The spectral gap from a supersymmetric partner

(a) On the line let W = x³ − x²/2 and H₋ = −d²/dx² + W² − W′. Its gap Δ is the slowest relaxation rate of the diffusion dX = −2W(X)dt + √2·dB. Bound Δ.
(b) As in (a), with W = x³ − x².
(c) As in (a), with W = x³ − 3x²/2.

Bounds are rounded outwards (lower ones down, upper ones up). Percentages come from the rounded numbers as printed.

(a) With Q = d/dx + W, H₋ = Q†Q annihilates the normalizable exp(−∫W). QQ† has the same spectrum without that zero, so Δ is the lowest level of H = QQ† = −d²/dx² + V, with V = W² + W′. Here V = x⁶ − x⁵ + x⁴/4 + 3x² − x.

The Bakry–Émery bound Δ ≥ inf 2W′ says nothing, as 2W′ = 6x² − 2x gets down to about −0.17.

For real w(x), integrating ‖ψ′ + wψ‖² by parts gives H = A†A + U, with A = d/dx + w and U = V + w′ − w². As A†A ≥ 0, Δ ≥ inf U, and a number lies under U if the difference can be written with no negative term.

With w = ax, U = x⁶ − x⁵ + x⁴/4 + (3 − a²)x² − x + a, and inf U is largest near a = 1.47. For w = 3x/2,
  w′ = 3/2 and w² = 9x²/4
  U = x⁶ − x⁵ + x⁴/4 + 3x²/4 − x + 3/2
  U − 7/6 = x⁶ − x⁵ + x⁴/4 + 3x²/4 − x + 1/3 = x⁴(x − 1/2)² + (3/4)(x − 2/3)² ≥ 0
so Δ ≥ 7/6 > 1.166.

With w = bx + a, U = x⁶ − x⁵ + x⁴/4 + (3 − b²)x² − (2ab + 1)x + b − a², and inf U is largest near a = −0.297 and b = 1.78. For w = 44x/25 − 3/10,
  w′ = 44/25 and w² = 1936x²/625 − 132x/125 + 9/100
  U = x⁶ − x⁵ + x⁴/4 − 61x²/625 + 7x/125 + 167/100
  U − 206/125 = (x + 1/3)²[x²(x − 5/6)² + (5/9)(x − 7/12)² + 47/9000] + (121/90000)(x − 5/9)² ≥ 0
so Δ ≥ 206/125 = 1.648.

With w = kx³ + bx + a, U = (1 − k²)x⁶ − x⁵ + (1/4 − 2bk)x⁴ − 2akx³ + (−b² + 3k + 3)x² − (2ab + 1)x + b − a², and inf U is largest near a = −0.295, b = 1.81 and k = 0.178. For w = x³/5 + 9x/5 − 3/10,
  w′ = 3x²/5 + 9/5 and w² = x⁶/25 + 18x⁴/25 − 3x³/25 + 81x²/25 − 27x/25 + 9/100
  U = 24x⁶/25 − x⁵ − 47x⁴/100 + 3x³/25 + 9x²/25 + 2x/25 + 171/100
  U − 17/10 = (x + 1/8)²[(24/25)(x² − 31x/48 − 1/3)² + (31/480)(x − 221/124)² + 3109/634880] + (1/4096)(x − 167/40)² + 163/204800 ≥ 0
so Δ ≥ 17/10 = 1.7.

No orthogonality is needed for an upper bound on the partner. Take ψ = φ = e^(−9(x − 1/6)²/8), so that ψ′/φ = 3/8 − 9x/4. Averaging over the normalized φ², x is Gaussian with mean 1/6 and variance 2/9, so ⟨x⟩ = 1/6, ⟨x²⟩ = 1/4, ⟨x⁴⟩ = 241/1296, ⟨x⁵⟩ = 347/2592 and ⟨x⁶⟩ = 10681/46656. Then
  kinetic = ⟨81x²/16 − 27x/16 + 9/64⟩ = 81/64 − 9/32 + 9/64 = 9/8
  potential = ⟨x⁶ − x⁵ + x⁴/4 + 3x² − x⟩ = 10681/46656 − 347/2592 + 241/5184 + 3/4 − 1/6 = 8455/11664
and Δ ≤ 9/8 + 8455/11664 = 21577/11664 < 1.850.

So 1.700 ≤ Δ ≤ 1.850, a gap of 8.2% of Δ itself. Numerically (uncertified) Δ ≈ 1.8294. On the same scale the lower bounds 1.166, 1.648 and 1.700 miss it by 36%, 9.9% and 7.1%, and the upper by 1.1%.

(b) Here V = x⁶ − 2x⁵ + x⁴ + 3x² − 2x.

The Bakry–Émery bound Δ ≥ inf 2W′ says nothing, as 2W′ = 6x² − 4x gets down to about −0.67.

With w = ax, U = x⁶ − 2x⁵ + x⁴ + (3 − a²)x² − 2x + a, and inf U is largest near a = 1.21. For w = x,
  w′ = 1 and w² = x²
  U = x⁶ − 2x⁵ + x⁴ + 2x² − 2x + 1
  U − 1/2 = x⁶ − 2x⁵ + x⁴ + 2x² − 2x + 1/2 = x⁴(x − 1)² + 2(x − 1/2)² ≥ 0
so Δ ≥ 1/2 = 0.5.

With w = bx + a, U = x⁶ − 2x⁵ + x⁴ + (3 − b²)x² − (2ab + 2)x + b − a², and inf U is largest near a = −0.578 and b = 1.73. For w = 69x/40 − 23/40,
  w′ = 69/40 and w² = 4761x²/1600 − 1587x/800 + 529/1600
  U = x⁶ − 2x⁵ + x⁴ + 39x²/1600 − 13x/800 + 2231/1600
  U − 11/8 = x⁴(x − 1)² + (39/1600)(x − 1/3)² + 1/60 ≥ 0
so Δ ≥ 11/8 = 1.375.

Take ψ = φ = e^(−9(x − 1/3)²/8), so that ψ′/φ = 3/4 − 9x/4. Averaging over the normalized φ², x is Gaussian with mean 1/3 and variance 2/9, so ⟨x⟩ = 1/3, ⟨x²⟩ = 1/3, ⟨x⁴⟩ = 25/81, ⟨x⁵⟩ = 1/3 and ⟨x⁶⟩ = 331/729. Then
  kinetic = ⟨81x²/16 − 27x/8 + 9/16⟩ = 27/16 − 9/8 + 9/16 = 9/8
  potential = ⟨x⁶ − 2x⁵ + x⁴ + 3x² − 2x⟩ = 331/729 − 2/3 + 25/81 + 1 − 2/3 = 313/729
and Δ ≤ 9/8 + 313/729 = 9065/5832 < 1.555.

So 1.375 ≤ Δ ≤ 1.555, a gap of 12% of Δ itself. Numerically (uncertified) Δ ≈ 1.5314. On the same scale the lower bounds 0.500 and 1.375 miss it by 67% and 10%, and the upper by 1.5%.

(c) Here V = x⁶ − 3x⁵ + 9x⁴/4 + 3x² − 3x.

The Bakry–Émery bound Δ ≥ inf 2W′ says nothing, as 2W′ = 6x² − 6x gets down to about −1.5.

With w = bx + a, U = x⁶ − 3x⁵ + 9x⁴/4 + (3 − b²)x² − (2ab + 3)x + b − a², and inf U is largest near a = −0.852 and b = 1.72. For w = 17x/10 − 17/20,
  w′ = 17/10 and w² = 289x²/100 − 289x/100 + 289/400
  U = x⁶ − 3x⁵ + 9x⁴/4 + 11x²/100 − 11x/100 + 391/400
  U − 19/20 = x⁴(x − 3/2)² + (11/100)(x − 1/2)² ≥ 0
so Δ ≥ 19/20 = 0.95.

Take ψ = φ = e^(−(x − 1/2)²), so that ψ′/φ = 1 − 2x. Averaging over the normalized φ², x is Gaussian with mean 1/2 and variance 1/4, so ⟨x⟩ = 1/2, ⟨x²⟩ = 1/2, ⟨x⁴⟩ = 5/8, ⟨x⁵⟩ = 13/16 and ⟨x⁶⟩ = 19/16. Then
  kinetic = ⟨4x² − 4x + 1⟩ = 2 − 2 + 1 = 1
  potential = ⟨x⁶ − 3x⁵ + 9x⁴/4 + 3x² − 3x⟩ = 19/16 − 39/16 + 45/32 + 3/2 − 3/2 = 5/32
and Δ ≤ 1 + 5/32 = 37/32 < 1.157.

So 0.950 ≤ Δ ≤ 1.157, a gap of 18% of Δ itself. Numerically (uncertified) Δ ≈ 1.1387. On the same scale the lower bound misses it by 17%, and the upper by 1.6%.